SU(4) electrons at fillings 1/3, 4/5 and 5/2 of the n = 2 Landau level, with softened Coulomb repulsion

Electrons with four degenerate flavours on the infinite plane are confined to the n = 2 Landau level, with ν particles per flux quantum. Lengths are in magnetic lengths ℓ, and energies in e²/ℓ. The Coulomb law is softened over a length 0.4. The pair potential is v(r) = 1/√(r² + 0.16), with transform v̂(k) = 2π exp(−0.4k)/k. The level's form factor is F = 1 − x + (1/8)x², with x = k². We bound ε, the least interaction energy per particle less the uniform mean field, over all flavour states, in this projected model.

Bounds are rounded outwards: lower ones and their terms down, and upper ones (the trial states' energies) up. Gaps and percentages come from the printed numbers.

The guiding centres Rⱼ have a structure factor s = ⟨|Σⱼ exp(ik·Rⱼ)|²⟩/N ≥ 0, averaged over angles and without the mean density's peak. Write x = k² and [f] = ∫s f exp(−x/2) dx. A particle has on average aₘ = 2ν − 2(−1)ᵐ + [Lₘ] ≥ 0 partners of relative angular momentum m, with Laguerre's Lₘ(x). Swapping a pair's flavours gives −(−1)ᵐ, so the SU(4) generators' structure factor, also nonnegative, has moments [Lₘ]′ = 15/2 − (5/4)aₘ for even m and −15/2 + (3/4)aₘ for odd m. Pairs of holes can't be negative in number either, so aₘ ≥ 20 − 40/ν for odd m and 12 − 24/ν for even m. With U = (1 − x + (1/8)x²)² v̂/(4π), ε = ε₀ + [U]/2, where ε₀ = −½∫U exp(−x/2) dx = −0.27698, rounded down. Since s ≥ 0, any W ≤ U has [W] ≤ [U], and any Y ≥ 0 has [Y] ≥ 0. A certificate is a W whose moment the constraints bound from below. Interval arithmetic proves each inequality for all x > 0.

ν = 1/3.
W = 0.027L₀ + 0.0136L₂ + 0.0086L₃ + 0.0181L₄ + 0.0057L₅ = 0.073 − 0.1539x + 0.205x²/2 − 0.138x³/6 + 0.0466x⁴/24 − 0.0057x⁵/120 ≤ U

x | 0.5 | 1.2 | 2.5 | 4 | 6.2 | 9.5 | 14.3
U | 0.1504 | 0.0001 | 0.0868 | 0.1123 | 0.0116 | 0.3657 | 4.380
W | 0.0189 | 0.0001 | 0.0407 | 0.0738 | 0.0113 | 0.2815 | 4.365

So [W] = 0.0888 − 0.146ν + 0.027a₀ + 0.0136a₂ + 0.0086a₃ + 0.0181a₄ + 0.0057a₅, and ε ≥ −0.27698 + 0.02006 = −0.25692.

ν = 4/5.
W = 0.00650275L₀ + 0.0043L₂ + 0.006635L₄ + 0.000229L₇ = 0.01766675 − 0.036743x + 0.048919x²/2 − 0.034555x³/6 + 0.01465x⁴/24 − 0.004809x⁵/120 + 0.001603x⁶/720 − 0.000229x⁷/5040 ≤ U
Y = 0.000001L₀ ≥ 0

x | 0.5 | 1.2 | 1.6 | 4 | 6.1 | 6.8 | 10 | 15
U | 0.1504 | 0.0001 | 0.0187 | 0.1123 | 0.0152 | 0.00003 | 0.5467 | 5.471
W | 0.0047 | 0.00002 | 0.0015 | 0.0171 | 0.0036 | 0.00002 | 0.2057 | 3.600
Y | 1×10⁻⁶ | 1×10⁻⁶ | 1×10⁻⁶ | 1×10⁻⁶ | 1×10⁻⁶ | 1×10⁻⁶ | 1×10⁻⁶ | 1×10⁻⁶

So [W] − [Y]′ = 0.03441 − 0.0353335ν + 0.006504a₀ + 0.0043a₂ + 0.006635a₄ + 0.000229a₇, and ε ≥ −0.27698 + 0.00307 = −0.27391.

ν = 5/2. No short certificate was found that gains much.

Upper bounds come from Hartree–Fock states with full flavours and one partly filled. Uniform occupation f of a flavour gives its particles fε₀.

State | ν = 1/3 | ν = 4/5 | ν = 5/2
uniform occupation | −0.0923 | −0.2215 | −0.2492
stripes | −0.2219 (period 6.2) | −0.2573 (period 6.2) | −0.2693 (period 6.2)
triangular Wigner crystal | −0.2127 | −0.2620 (of holes) | −0.2668
triangular crystal of 2-particle bubbles | −0.2313 | −0.2598 (of holes) | −0.2681
triangular crystal of 3-particle bubbles | −0.2254 | −0.2486 (of holes) | −0.2694
triangular crystal of 4-particle bubbles | −0.2037 | – | −0.2691

Optimized lower bounds follow, first from the pair constraints up to a given m, and last with one group of them left out.

Constraints | ν = 1/3 | ν = 4/5 | ν = 5/2 | Time
s ≥ 0 alone | −0.2770 | −0.2770 | −0.2770 | –
m ≤ 1 | −0.2770 | −0.2770 | −0.2770 | 0.2 s
m ≤ 3 | −0.2770 | −0.2770 | −0.2770 | 0.1 s
m ≤ 5 | −0.2569 | −0.2745 | −0.2770 | 0.1 s
m ≤ 7 | −0.2548 | −0.2740 | −0.2770 | 0.1 s
m ≤ 11 | −0.2548 | −0.2739 | −0.2770 | 0.2 s
m ≤ 15 | −0.2548 | −0.2739 | −0.2770 | 0.2 s
m ≤ 19 | −0.2548 | −0.2739 | −0.2770 | 0.3 s
m ≤ 19 without aₘ ≥ 0 | −0.2770 | −0.2770 | −0.2770 | –
m ≤ 19 without the flavour channel | −0.2548 | −0.2739 | −0.2770 | –
m ≤ 19 without hole pairs | – | – | −0.2770 | –

With gaps relative to the best trial energy:
At ν = 1/3, −0.2548 ≤ ε ≤ −0.2313 (10%); at maximal polarization, the pair constraints of the one partly filled flavour give ε ≥ −0.2543.
At ν = 4/5, −0.2739 ≤ ε ≤ −0.2620 (4.5%); at maximal polarization, the pair constraints of the one partly filled flavour give ε ≥ −0.2674.
At ν = 5/2, −0.2770 ≤ ε ≤ −0.2694 (2.8%); at maximal polarization, the pair constraints of the one partly filled flavour give ε ≥ −0.2745.

The first amplitudes at the relaxations' optima are uncertified, and 0 means under 0.0005. They're left out for ν = 5/2.

m | 0 | 1 | 2 | 3 | 4 | 5 | 6 | 7
pseudopotential Vₘ | 0.441 | 0.350 | 0.334 | 0.303 | 0.288 | 0.251 | 0.223 | 0.203
ν = 1/3: aₘ with pair constraints | 0 | 1.24 | 0 | 0 | 0 | 0 | 0 | 0
in the best trial state | 0 | 1.04 | 0 | 0.38 | 0 | 1.08 | 0 | 1.63
ν = 4/5: aₘ with pair constraints | 0 | 3.22 | 0 | 2.94 | 0 | 0.78 | 4.25 | 0
in the best trial state | 0 | 3.00 | 0 | 3.04 | 0 | 3.18 | 0 | 3.35